Is the CCSD density matrix that of any state? Thiirane (C₂H₄S) with C–S at 2.4 Å, (6e, 6o)

The model geometry is C2v, with these bond lengths in Å: C1–C2 1.48; each C–S 1.81; C1–H1, C1–H2, C2–H3, C2–H4 1.09. Angle: H1–C1–C2 118°. Dihedral: S–C1–C2–H3 −107°. From there C1–S and C2–S are set to 2.4 Å, with the other exactly given coordinates fixed. H is the Coulomb Hamiltonian of 6 electrons in the 6 natural orbitals of a ¹A₁ CASSCF/cc-pVDZ solution, with 13 inner orbitals (6 a₁, 1 a₂, 3 b₁, 3 b₂) kept full. This finite model is defined by its integrals in double precision, and its lower bounds say nothing about the continuum.

Orbitals (C2v labels; main atomic weights):
1 (a₁): σ(C1–C2); C 2p 78%, C 2s 19%
2 (b₂): mixed; S 3p 79%, C 2p 18%
3 (a₁): σ(C–S); C 2p 60%, S 3p 37%
4 (b₂): mixed; C 2p 72%, S 3p 21%
5 (a₁): σ*(C–S); S 3p 62%, C 2p 32%
6 (b₂): σ*(C1–C2); C 2p 64%, C 2s 34%

The determinant Φ with occupations |222000⟩ lies at −475.4790 hartree. E is H's lowest singlet eigenvalue, in millihartree (mEh) from there, and −E will be called the correlation energy. Which positivity conditions do the CCSD moments break, and does that take the CCSD energy below E?

Energy bounds are rounded outwards (lower ones down, upper ones up), and the Hartree–Fock, MP2, CCSD and CCSD(T) energies towards E. The bounds' gaps, and the percentages that follow, come from the printed numbers.

⟨H⟩ is linear in the one- and two-electron density matrices (the moments), so its minimum under conditions that every state obeys is a lower bound, here certified in interval arithmetic. The minimizing moments are called the optimum. With annihilators a, occupations n = a†a and their total N, ⟨B†B⟩ ≥ 0 for any linear combination B of monomials aa (D), a†a† (Q) or a†a (G). For aaa (T1) or a†aa (T2), the three-electron terms cancel in ⟨B†B + BB†⟩ ≥ 0. The moments are spin-invariant, and obey the sum rules ⟨X(N − 6)⟩ = ⟨XS_z⟩ = 0 for X = 1 or a†a.

Full CI (92 ¹A₁ functions) gives a state Ψ with the leading weights |222000⟩ 0.887, |211110⟩ 0.047, |220020⟩ 0.017, |220200⟩ 0.012, |202200⟩ 0.012, |121101⟩ 0.0063. Ψ proves E ≤ −94.182 and is numerically exact, so a lower bound's gap to that is its own slack. MP2, CCSD (iterated from the CISD amplitudes) and CCSD(T) are floating-point values for the same H, on the restricted Hartree–Fock solution that Φ relaxes to. Its HOMO–LUMO gap is 0.44 hartree. In mEh from Φ, it lies at −5.683, MP2 at −65.091, CCSD at −91.667 and CCSD(T) at −93.094.

The CCSD moments are symmetrized matrix elements between its left (Λ) and right states. They obey the sum rules and give its energy, but since the two states differ, squares need not be positive. Like the optima, they are uncertified. In this selection, n with no arrow counts both spins, and S is an orbital's spin.
rounded mean of | Ψ | CCSD | DQG+T1+T2 | DQG
n₁ | 1.979 | 1.980 | 1.978 | 1.973
n₂ | 1.907 | 1.916 | 1.903 | 1.878
n₃ | 1.878 | 1.888 | 1.877 | 1.874
n₄ | 0.113 | 0.099 | 0.115 | 0.124
n₅ | 0.102 | 0.097 | 0.105 | 0.124
n₆ | 0.021 | 0.021 | 0.022 | 0.026
a†₅↑a†₅↓a₃↓a₃↑ | −0.129 | −0.116 | −0.131 | −0.150
a†₄↑a†₄↓a₂↓a₂↑ | −0.111 | −0.090 | −0.113 | −0.125
a†₄↑a†₄↓a₃↓a₃↑ | −0.109 | −0.112 | −0.106 | −0.123
S₄·S₅ | −0.026 | −0.026 | −0.028 | −0.009
S₂·S₃ | −0.026 | −0.026 | −0.027 | −0.009

An eigenvalue is the least value of a condition's mean square over B with coefficients of norm 1. For the CCSD moments:
condition | eigenvalue | its operator B
D | −0.00031 | 0.94 a₄↓a₄↑ + 0.24 a₅↓a₅↑ + 0.14 a₃↓a₃↑ − 0.13 a₆↓a₆↑ + 0.11 a₂↓a₂↑ + …
Q | −0.00047 | 0.98 a†₂↑a†₂↓ + 0.10 a†₅↑a†₅↓ + 0.10 a†₄↑a†₄↓ + …
G | −0.00067 | 0.87 a†₂↑a₄↓ − 0.46 a†₃↑a₅↓ + 0.12 a†₅↑a₃↓ − 0.12 a†₄↑a₂↓ + …
T1 | −0.00006 | 0.50 a₄↓a₄↑a₂↑ + 0.47 a₅↓a₅↑a₂↑ − 0.45 a₅↓a₄↑a₃↑ + 0.31 a₅↑a₄↓a₃↑ − 0.25 a₄↑a₃↓a₃↑ + …
T2 | −0.0012 | 0.39 n₄↑a₃↑ + 0.35 n₅↑a₃↑ + 0.32 n₄↓a₃↑ − 0.29 a†₄↑a₅↑a₂↑ − 0.22 a†₅↓a₄↓a₂↑ + …

CCSD violates D, for example on orbitals 2 [mixed], 3 [σ(C–S)], 4 [mixed] and 5 [σ*(C–S)]. Take B₁ = a₃↑a₂↑ and B₂ = a₅↑a₄↑.
rounded mean of | Ψ | CCSD
B₁†B₁ = n₂↑n₃↑ | 0.89967 | 0.90560
B₂†B₂ = n₄↑n₅↑ | 0.00720 | 0.00356
B₁†B₂ = a†₂↑a†₃↑a₅↑a₄↑ | 0.05474 | 0.05801
In the last column the cross term's size exceeds the Cauchy–Schwarz limit √(0.90560×0.00356) = 0.05678. For B = B₁ − 14B₂, ⟨B†B⟩ = 0.90560 + 196×0.00356 − 28×0.05801 = −0.02092, against 0.77815 in Ψ.

CCSD violates Q, for example on orbitals 2, 4 [mixed] and 5 [σ*(C–S)]. Take B₁ = a†₅↑a†₅↓, B₂ = a†₄↑a†₄↓ and B₃ = a†₂↑a†₂↓.
rounded mean of | Ψ | CCSD
B₁†B₁ = (1−n₅↑)(1−n₅↓) = 1 − n₅↑ − n₅↓ + n₅↑n₅↓ | 0.9239 | 0.9263
B₂†B₂ = (1−n₄↑)(1−n₄↓) = 1 − n₄↑ − n₄↓ + n₄↑n₄↓ | 0.9162 | 0.9226
B₃†B₃ = (1−n₂↑)(1−n₂↓) = 1 − n₂↑ − n₂↓ + n₂↑n₂↓ | 0.0220 | 0.0167
B₁†B₂ = a₅↓a₅↑a†₄↑a†₄↓ = a†₄↑a†₄↓a₅↓a₅↑ | 0.0223 | 0.0223
B₁†B₃ = a₅↓a₅↑a†₂↑a†₂↓ = a†₂↑a†₂↓a₅↓a₅↑ | −0.0737 | −0.0903
B₂†B₃ = a₄↓a₄↑a†₂↑a†₂↓ = a†₂↑a†₂↓a₄↓a₄↑ | −0.1111 | −0.0896
For B = B₁ + B₂ + 10B₃, the last column gives ⟨B†B⟩ = 0.9263 + 0.9226 + 100×0.0167 + 2×0.0223 − 20×0.0903 − 20×0.0896 = −0.0345, against 0.3887 in Ψ.

CCSD violates G, for example on orbitals 2 [mixed], 3 [σ(C–S)], 4 [mixed] and 5 [σ*(C–S)]. Take B₁ = a†₄↑a₂↓, B₂ = a†₅↑a₃↓ and B₃ = a†₂↑a₄↓.
rounded mean of | Ψ | CCSD
B₁†B₁ = n₂↓(1−n₄↑) = n₂↓ − n₂↓n₄↑ | 0.9186 | 0.9213
B₂†B₂ = n₃↓(1−n₅↑) = n₃↓ − n₃↓n₅↑ | 0.9137 | 0.9149
B₃†B₃ = (1−n₂↑)n₄↓ = n₄↓ − n₂↑n₄↓ | 0.0218 | 0.0129
B₁†B₂ = a†₂↓a₄↑a†₅↑a₃↓ = −a†₂↓a†₅↑a₄↑a₃↓ | −0.0169 | −0.0144
B₁†B₃ = a†₂↓a₄↑a†₂↑a₄↓ = −a†₂↑a†₂↓a₄↓a₄↑ | 0.1111 | 0.0896
B₂†B₃ = a†₃↓a₅↑a†₂↑a₄↓ = a†₂↑a†₃↓a₅↑a₄↓ | −0.0701 | −0.0668
For B = 3B₁ − 2B₂ − 28B₃, the last column gives ⟨B†B⟩ = 9×0.9213 + 4×0.9149 + 784×0.0129 + 12×0.0144 − 168×0.0896 − 112×0.0668 = −0.2967, against 2.7002 in Ψ.

The lower bounds L are:
conditions | L | gap over −E | seconds
DQ | −402.803 | 328% | 0.04
DQG | −104.876 | 11% | 0.05
DQG+T1 | −97.929 | 4.0% | 0.1
DQG+T1+T2 | −94.958 | 0.82% | 0.7
Each comes with an identity ⟨H⟩ − L = a sum of squares, which holds for any moments that obey the sum rules. Split by condition, the certificates found give, in mEh:
certificate | moments | D | Q | G | T1 | T2 | rounding | ⟨H⟩ − L
DQ | Ψ | 155.371 | 153.249 | – | – | – | 0.001 | 308.621
DQ | CCSD | 156.403 | 154.732 | – | – | – | 0.001 | 311.136
DQG | Ψ | 1.128 | 0.939 | 8.627 | – | – | 0.000 | 10.694
DQG | CCSD | 1.188 | 1.114 | 10.908 | – | – | −0.001 | 13.209
DQG+T1 | Ψ | 0.260 | 0.095 | 2.289 | 1.102 | – | 0.001 | 3.747
DQG+T1 | CCSD | 0.312 | 0.107 | 4.309 | 1.534 | – | 0.000 | 6.262
DQG+T1+T2 | Ψ | 0.010 | 0.010 | 0.389 | 0.017 | 0.349 | 0.001 | 0.776
DQG+T1+T2 | CCSD | 0.046 | 0.079 | 1.164 | 0.062 | 1.942 | −0.002 | 3.291

CCSD is at least 2.515 mEh above E (about 2.7% of −E), although no state has its moments. CCSD(T) is at least 1.088 mEh above E (about 1.2% of −E). MP2 is at least 29.091 mEh above E (about 31% of −E).